OH⁸⁺ at a bond length of 0.25: bounding the mean square distance from the axis from both sides by a moment bootstrap

An electron moves around two fixed nuclei on the z axis: A, of charge 8, at z = −0.125, and B, of charge 1, at z = 0.125. Its distances are a from A and b from B. E is the ground-state energy. In atomic units, without the constant Coulomb energy between A and B,
  H = −∇²/2 + V, with V = −8/a − 1/b.
Take it as known from a trial state that E ≤ −35.8536. The trial state's other means are not bounds, however. The task is to bound the mean square distance from the axis in the exact state, without a basis set.

Use the prolate spheroidal coordinates λ = 4(a + b) and μ = 4(a − b), and let p = λ² − μ², so that λ ≥ 1, −1 ≤ μ ≤ 1 and V = 56μ/p − 72λ/p. The lowest state is unique and has no nodes, so it is a function of λ and μ. With Δ = ∇²,
  |∇λ|² = 64(λ² − 1)/p, |∇μ|² = 64(1 − μ²)/p, ∇λ·∇μ = 0, Δλ = 128λ/p, Δμ = −128μ/p.
The quantity to bound is the mean of O = −1/64 + λ²/64 + μ²/64 − λ²μ²/64. In the trial state, which comes from a large variational calculation, this mean is about 0.0296 (computed).

Let ψ be the lowest state, ⟨X⟩ the mean of X with weight |ψ|², and g = ∇ ln ψ. For any function f, ⟨f(H − E)⟩ = 0, which after integrating by parts reads
  ⟨f|g|²/2 + f(V − E) − Δf/4⟩ = 0.
For any vector field Y, integrating by parts gives
  ⟨Y·g + div Y/2⟩ = 0,
where div(h∇v) = ∇h·∇v + hΔv. Here Y and ∇f must stay bounded near the charges, have no jumps, and grow at most like a power, so that no boundary term is left. The bootstrap keeps a few of these identities, forgets that they come from a wave function, and allows any probability distribution of the configuration and of g that satisfies them. The bound is the most extreme mean of any allowed distribution. An identity that this distribution already satisfies can't improve it alone. One that it violates may not either, if other distributions tie with it. To prove a bound, add the identities with multipliers, so that f and Y become sums. Completing the square in g gives
  ⟨f(V − E) − Δf/4 + div Y/2 − |Y|²/(2f)⟩ ≤ 0, provided that f ≥ 0.
As f ≥ 0, this stays true with E raised to −35.8536. Call the function in these brackets U. Then if O + U ≥ C everywhere, ⟨O⟩ ≥ C, and if O − U ≤ C everywhere, ⟨O⟩ ≤ C. “Proved” means that this was verified rigorously for all configurations by Bernstein subdivision. Proved bounds are rounded outwards. Limits are for ε → 0⁺, and a vanishing probability can still add to a mean that is large there. The distributions are rounded, so they meet even the kept identities only to within about 3% of their terms.

Each round scans a list of 26 simple identities for single additions, taking each f with its matching Y. It also looks for groups, by adding all the identities up to some degree and, if they gain, dropping the least useful in turn. It sets aside additions that gain too little, are numerically doubtful, or would bring more than 6 new identities or 14 in all. Of the rest it keeps the one with the largest estimate of ln(old gap/new gap)/(n + 1), even if another has a better bound. Here n is the number of identities added, and the gap is to the trial state's mean of O. Any other additions shown are picked afterwards, and only if their bounds are worse and don't nearly tie. The tests on the distributions also come afterwards, and play no part in the choice.

First the lower bound. Start with (1) and (2):
  (1) f = 1: ⟨|g|²⟩/2 + 56⟨μ/p⟩ − 72⟨λ/p⟩ − E = 0.
  (2) Y = ∇λ: ⟨∇λ·g⟩ + 64⟨λ/p⟩ = 0.
These alone give nothing beyond the range of O itself (computed).

Round 1. Some of the candidate identities:
  (3) f = μ: ⟨μ|g|²⟩/2 + 32⟨μ/p⟩ − 72⟨λμ/p⟩ + 56⟨μ²/p⟩ − E⟨μ⟩ = 0.
  (4) Y = μ∇λ: ⟨μ∇λ·g⟩ + 64⟨λμ/p⟩ = 0.
  (5) Y = ∇μ: ⟨∇μ·g⟩ − 64⟨μ/p⟩ = 0.
  (6) f = μ²: ⟨μ²|g|²⟩/2 − 32⟨1/p⟩ + 96⟨μ²/p⟩ − 72⟨λμ²/p⟩ + 56⟨μ³/p⟩ − E⟨μ²⟩ = 0.
  (7) Y = μ²∇λ: ⟨μ²∇λ·g⟩ + 64⟨λμ²/p⟩ = 0.
  (8) Y = μ∇μ: ⟨μ∇μ·g⟩ + 32⟨1/p⟩ − 96⟨μ²/p⟩ = 0.
Adding identities to those kept so far would give (computed):
  (3) and (4): no gain (meaning under about 1% of what is left to gain)
  (3), (4), (5), (6) and (7): ⟨O⟩ ≥ 0.0111
  (8): no gain
  (5): no gain
Keep (3), (4), (5), (6) and (7). Leaving one of them out would give, for example (computed):
  (3), (4), (5) and (6) alone: ⟨O⟩ ≥ 0.0084
  (3), (4), (5) and (7) alone: ⟨O⟩ ≥ 0.0072
With f = 0.00405 + 0.0005μ + 0.0004μ² and Y = (0.005 + 0.0005μ − 0.0007μ²)∇λ + 0.004∇μ, ⟨O⟩ ≥ 0.0105 is proved.
The allowed distribution with the smallest ⟨O⟩ is about this one (computed), which no wave function has:
  probability 0.66 at λ = 1.51, μ = −0.4 (0.14 from A), with g = −1.2∇λ − 1.02∇μ
  probability 0.29 at λ = 1.64, μ = −1 (on the axis, 0.080 from A), with g = −0.962∇λ − 1.01∇μ
  probability 0.05 at λ = 1.63, μ = 1 (on the axis, 0.079 from B), with g = −0.97∇λ − 0.808∇μ

Round 2. Some of the candidate identities, tested on this distribution with E = −35.8536:
  (8) as above.
    Here the left side is 6.8 + 16.4 − 24.2 ≈ −1.0.
  (9) f = λ: ⟨λ|g|²⟩/2 − 32⟨λ/p⟩ − 72⟨λ²/p⟩ + 56⟨λμ/p⟩ − E⟨λ⟩ = 0.
    Here the left side is 57.4 − 25.6 − 90.1 − 23.5 + 55.7 ≈ −26.1.
  (10) Y = λ∇μ: ⟨λ∇μ·g⟩ − 64⟨λμ/p⟩ = 0.
    Here the left side is −25.8 + 26.9 ≈ 1.1.
  (11) Y = μ²∇μ: ⟨μ²∇μ·g⟩ + 64⟨μ/p⟩ − 128⟨μ³/p⟩ = 0.
    Here the left side is −2.7 − 17.0 + 20.7 ≈ 1.0.
  (12) Y = λμ∇μ: ⟨λμ∇μ·g⟩ + 32⟨λ/p⟩ − 96⟨λμ²/p⟩ = 0.
    Here the left side is 10.3 + 25.6 − 39.0 ≈ −3.1.
  (13) f = λ²: ⟨λ²|g|²⟩/2 + 32⟨1/p⟩ − 96⟨λ²/p⟩ − 72⟨λ³/p⟩ + 56⟨λ²μ/p⟩ − E⟨λ²⟩ = 0.
    Here the left side is 89 + 16 − 120 − 141 − 37 + 87 ≈ −106.
  (14) Y = λ²∇λ: ⟨λ²∇λ·g⟩ + 128⟨λ³/p⟩ − 64⟨λ/p⟩ = 0.
    Here the left side is −126 + 251 − 51 ≈ 74.
  (15) f = λμ: ⟨λμ|g|²⟩/2 + 56⟨λμ²/p⟩ − 72⟨λ²μ/p⟩ − E⟨λμ⟩ = 0.
    Here the left side is −28.0 + 22.7 + 47.9 − 28.4 ≈ 14.2.
  (16) Y = λμ∇λ: ⟨λμ∇λ·g⟩ + 96⟨λ²μ/p⟩ − 32⟨μ/p⟩ = 0.
    Here the left side is 42.7 − 63.9 + 8.5 ≈ −12.7.
Adding identities to those kept so far would give (computed):
  (8), (9), (10), (11), (12) and (13): ⟨O⟩ ≥ 0.0194
  (13) and (14): no gain
  (15) and (16): no gain
Keep (8), (9), (10), (11), (12) and (13). Leaving one of them out would give, for example (computed):
  (8), (9), (10), (11) and (13) alone: ⟨O⟩ ≥ 0.0183
  (8), (9), (10), (11) and (12) alone: ⟨O⟩ ≥ 0.0122
With f = 0.05576 − 0.0017λ − 0.00602μ + 0.0002λ² − 0.00456μ² and Y = (0.05708 − 0.0057μ − 0.008μ²)∇λ + (0.0506 − 0.003λ − 0.017μ + 0.0009λμ − 0.006μ²)∇μ, ⟨O⟩ ≥ 0.019 is proved.
The allowed distribution with the smallest ⟨O⟩ is about this one (computed), which no wave function has:
  probability 0.473 at λ = 1.89, μ = −0.19 (0.21 from A), with g = −1.07∇λ − 0.878∇μ
  probability 0.19 at λ = 1.27, μ = −0.65 (0.078 from A), with g = −1.03∇λ − 0.976∇μ
  probability 0.17 at λ = 3.3, μ = −1 (on the axis, 0.29 from A), with g = −1.02∇λ − 0.906∇μ
  probability 0.097 at λ = 1.38, μ = −1 (on the axis, 0.048 from A), with g = −0.991∇λ − 1.02∇μ
  probability 0.043 at λ = 1, μ = −0.48 (between A and B, 0.065 from A), with g = −1.03∇λ − 0.962∇μ
  probability 0.018 at λ = 4.2, μ = 1 (on the axis, 0.40 from B), with g = −1.04∇λ − 0.452∇μ
  probability 0.009 at λ = 1, μ = 0.85 (between A and B, 0.019 from B), with g = −1.01∇λ − 0.645∇μ

Round 3. Some of the candidate identities, tested on this distribution with E = −35.8536:
  (17) Y = λ∇λ: ⟨λ∇λ·g⟩ + 96⟨λ²/p⟩ − 32⟨1/p⟩ = 0.
    Here the left side is −103 + 118 − 16 ≈ −1.
  (16) as above.
    Here the left side is 53.9 − 60.5 + 8.1 ≈ 1.5.
  (18) Y = λμ²∇λ: ⟨λμ²∇λ·g⟩ + 96⟨λ²μ²/p⟩ − 32⟨μ²/p⟩ = 0.
    Here the left side is −55.2 + 55.0 − 7.5 ≈ −7.7.
Adding identities to those kept so far would give (computed):
  (17): no gain
  (16): no gain
  (18): ⟨O⟩ ≥ 0.0258
Keep (18). With f = 0.045537 − 0.0017λ − 0.00416μ + 0.00004λ² − 0.00384μ² and Y = (0.0449 − 0.0045μ − 0.0037μ² − 0.0013λμ²)∇λ + (0.0386 − 0.0007λ − 0.012μ − 0.0001λμ − 0.005μ²)∇μ, ⟨O⟩ ≥ 0.0256 is proved.

Now the upper bound. Start with (1) and (2).
No bound is found with these alone, so the search first adds (19) and (20):
  (19) f = λ³: ⟨λ³|g|²⟩/2 + 96⟨λ/p⟩ − 192⟨λ³/p⟩ − 72⟨λ⁴/p⟩ + 56⟨λ³μ/p⟩ − E⟨λ³⟩ = 0.
  (20) Y = λ³∇λ: ⟨λ³∇λ·g⟩ + 160⟨λ⁴/p⟩ − 96⟨λ²/p⟩ = 0.
With f = 0.00017λ³ − 0.00009 and Y = (0.0003 + 0.00015λ³)∇λ, ⟨O⟩ ≤ 0.079 is proved.

Round 1. Adding identities to those kept so far would give (computed):
  (5) and (8): ⟨O⟩ ≤ 0.046
  (8): ⟨O⟩ ≤ 0.054
  (9) and (17): ⟨O⟩ ≤ 0.060
  (17): ⟨O⟩ ≤ 0.075
  (3) and (4): ⟨O⟩ ≤ 0.075
  (5): ⟨O⟩ ≤ 0.067
Keep (5) and (8). With f = 0.00424 + 0.000227λ³ and Y = (0.00442 + 0.00024λ³)∇λ + (0.004 − 0.0008μ)∇μ, ⟨O⟩ ≤ 0.0468 is proved.
The allowed distribution with the largest ⟨O⟩ is about this one (computed), which no wave function has:
  probability 0.484 at λ = 1.41, μ = −0.72 (0.086 from A), with g = −1.04∇λ − 0.938∇μ
  probability 0.48 at λ = 2.65, μ = −0.23 (0.30 from A), with g = −1.05∇λ − 0.494∇μ
  probability 0.036 at λ = 1, μ = −0.63 (between A and B, 0.046 from A), with g = −1.04∇λ − 1.01∇μ
  probability ε³ at λ = 1/ε + 1, μ = 1 (far away, on the axis, on the side of B), with g = −1.06∇λ
  probability 0.14ε at λ = 1 + ε, μ = 1 (at B), with g = −1.04∇λ − 0.716∇μ

Round 2. Some of the candidate identities, tested on this distribution with E = −35.8536:
  (18) as above.
    Here the left side is −19.7 + 44.0 − 8.6 ≈ 15.7.
  (17) as above.
    Here the left side is −104 + 122 − 17 ≈ 1.
  (14) as above.
    Here the left side is −239 + 299 − 50 ≈ 10.
  (4) as above.
    Here the left side is 22.0 − 22.0 ≈ 0.0.
  (13) as above.
    Here the left side is 139 + 17 − 122 − 168 − 31 + 157 ≈ −8.
Adding identities to those kept so far would give (computed):
  (18): ⟨O⟩ ≤ 0.0414
  (17): no gain
  (14): ⟨O⟩ ≤ 0.0462
  (4): no gain
  (13) and (14): ⟨O⟩ ≤ 0.0462
Keep (18). With f = 0.00898 + 0.000208λ³ and Y = (0.0091 + 0.00022λ³ + 0.0005λμ²)∇λ + (0.0082 − 0.001μ)∇μ, ⟨O⟩ ≤ 0.0416 is proved.
The allowed distribution with the largest ⟨O⟩ is about this one (computed), which no wave function has:
  probability 0.36 at λ = 2.84, μ = −0.34 (0.31 from A), with g = −1.04∇λ − 0.621∇μ
  probability 0.22 at λ = 2.07, μ = −0.67 (0.18 from A), with g = −1.06∇λ − 0.819∇μ
  probability 0.22 at λ = 2.05, μ = −1 (on the axis, 0.13 from A), with g = −1.12∇λ − 0.854∇μ
  probability 0.2 at λ = 1, μ = −0.6 (between A and B, 0.050 from A), with g = −1.03∇λ − 0.958∇μ
  probability 0.51ε³ at λ = 1/ε + 1, μ = 0 (far away, in the midplane), with g = −1.06∇λ
  probability 0.13ε at λ = 1 + ε, μ = 1 (at B), with g = −1.07∇λ − 0.784∇μ

Round 3. Some of the candidate identities, tested on this distribution with E = −35.8536:
  (4) as above.
    Here the left side is 31.6 − 24.7 ≈ 6.9.
  (21) f = μ³: ⟨μ³|g|²⟩/2 − 96⟨μ/p⟩ + 192⟨μ³/p⟩ − 72⟨λμ³/p⟩ + 56⟨μ⁴/p⟩ − E⟨μ³⟩ = 0.
    Here the left side is −12.8 + 23.5 − 17.3 + 13.3 + 10.4 − 12.3 ≈ 4.8.
  (22) Y = μ³∇λ: ⟨μ³∇λ·g⟩ + 64⟨λμ³/p⟩ = 0.
    Here the left side is 20.5 − 11.8 ≈ 8.7.
  (12) as above.
    Here the left side is 11.2 + 24.5 − 37.1 ≈ −1.4.
  (9) as above.
    Here the left side is 72.3 − 24.5 − 92.0 − 21.6 + 76.3 ≈ 10.5.
  (17) as above.
    Here the left side is −119 + 123 − 18 ≈ −14.
Adding identities to those kept so far would give (computed):
  (4): ⟨O⟩ ≤ 0.0389
  (12): no gain
  (9) and (17): ⟨O⟩ ≤ 0.0378
  (21) and (22): ⟨O⟩ ≤ 0.0352
Keep (21) and (22). Leaving one of them out would give, for example (computed):
  (21) alone: ⟨O⟩ ≤ 0.0407
  (22) alone: ⟨O⟩ ≤ 0.0383
With f = 0.034609 + 0.00018λ³ + 0.0007μ³ and Y = (0.03533 + 0.00019λ³ + 0.001λμ² + 0.0013μ³)∇λ + (0.032 − 0.0025μ)∇μ, ⟨O⟩ ≤ 0.0355 is proved.
The allowed distribution with the largest ⟨O⟩ is about this one (computed), which no wave function has:
  probability 0.716 at λ = 2.35, μ = −0.66 (0.21 from A), with g = −1.05∇λ − 0.916∇μ
  probability 0.19 at λ = 1.1, μ = −0.75 (0.044 from A), with g = −1.03∇λ − 0.98∇μ
  probability 0.083 at λ = 1.07, μ = 0.52 (0.069 from B), with g = −1.03∇λ − 0.879∇μ
  probability 0.011 at λ = 6.1, μ = −0.1 (0.75 from A), with g = −1.04∇λ − 0.427∇μ

Round 4. Some of the candidate identities, tested on this distribution with E = −35.8536:
  (23) Y = λ²∇μ: ⟨λ²∇μ·g⟩ − 64⟨λ²μ/p⟩ = 0.
    Here the left side is −40.2 + 46.3 ≈ 6.1.
  (11) as above.
    Here the left side is −7.6 − 16.9 + 19.3 ≈ −5.2.
  (15) as above.
    Here the left side is −42.1 + 19.8 + 52.1 − 44.0 ≈ −14.2.
  (16) as above.
    Here the left side is 69.6 − 69.5 + 8.4 ≈ 8.5.
  (10) as above.
    Here the left side is −24.0 + 26.1 ≈ 2.1.
  (9) as above.
    Here the left side is 69.0 − 24.2 − 90.1 − 22.8 + 73.4 ≈ 5.3.
  (17) as above.
    Here the left side is −110 + 120 − 17 ≈ −7.
Adding identities to those kept so far would give (computed):
  (23): ⟨O⟩ ≤ 0.0343
  (11): ⟨O⟩ ≤ 0.0330
  (15) and (16): ⟨O⟩ ≤ 0.0339
  (10): ⟨O⟩ ≤ 0.0346
  (9) and (17): ⟨O⟩ ≤ 0.0336
Keep (11). With f = 0.044376 + 0.0001503λ³ + 0.0006μ³ and Y = (0.04527 + 0.00015λ³ + 0.001λμ² + 0.001μ³)∇λ + (0.0408 − 0.00339μ − 0.0006μ²)∇μ, ⟨O⟩ ≤ 0.0332 is proved.

Together, 0.0256 ≤ ⟨O⟩ ≤ 0.0332.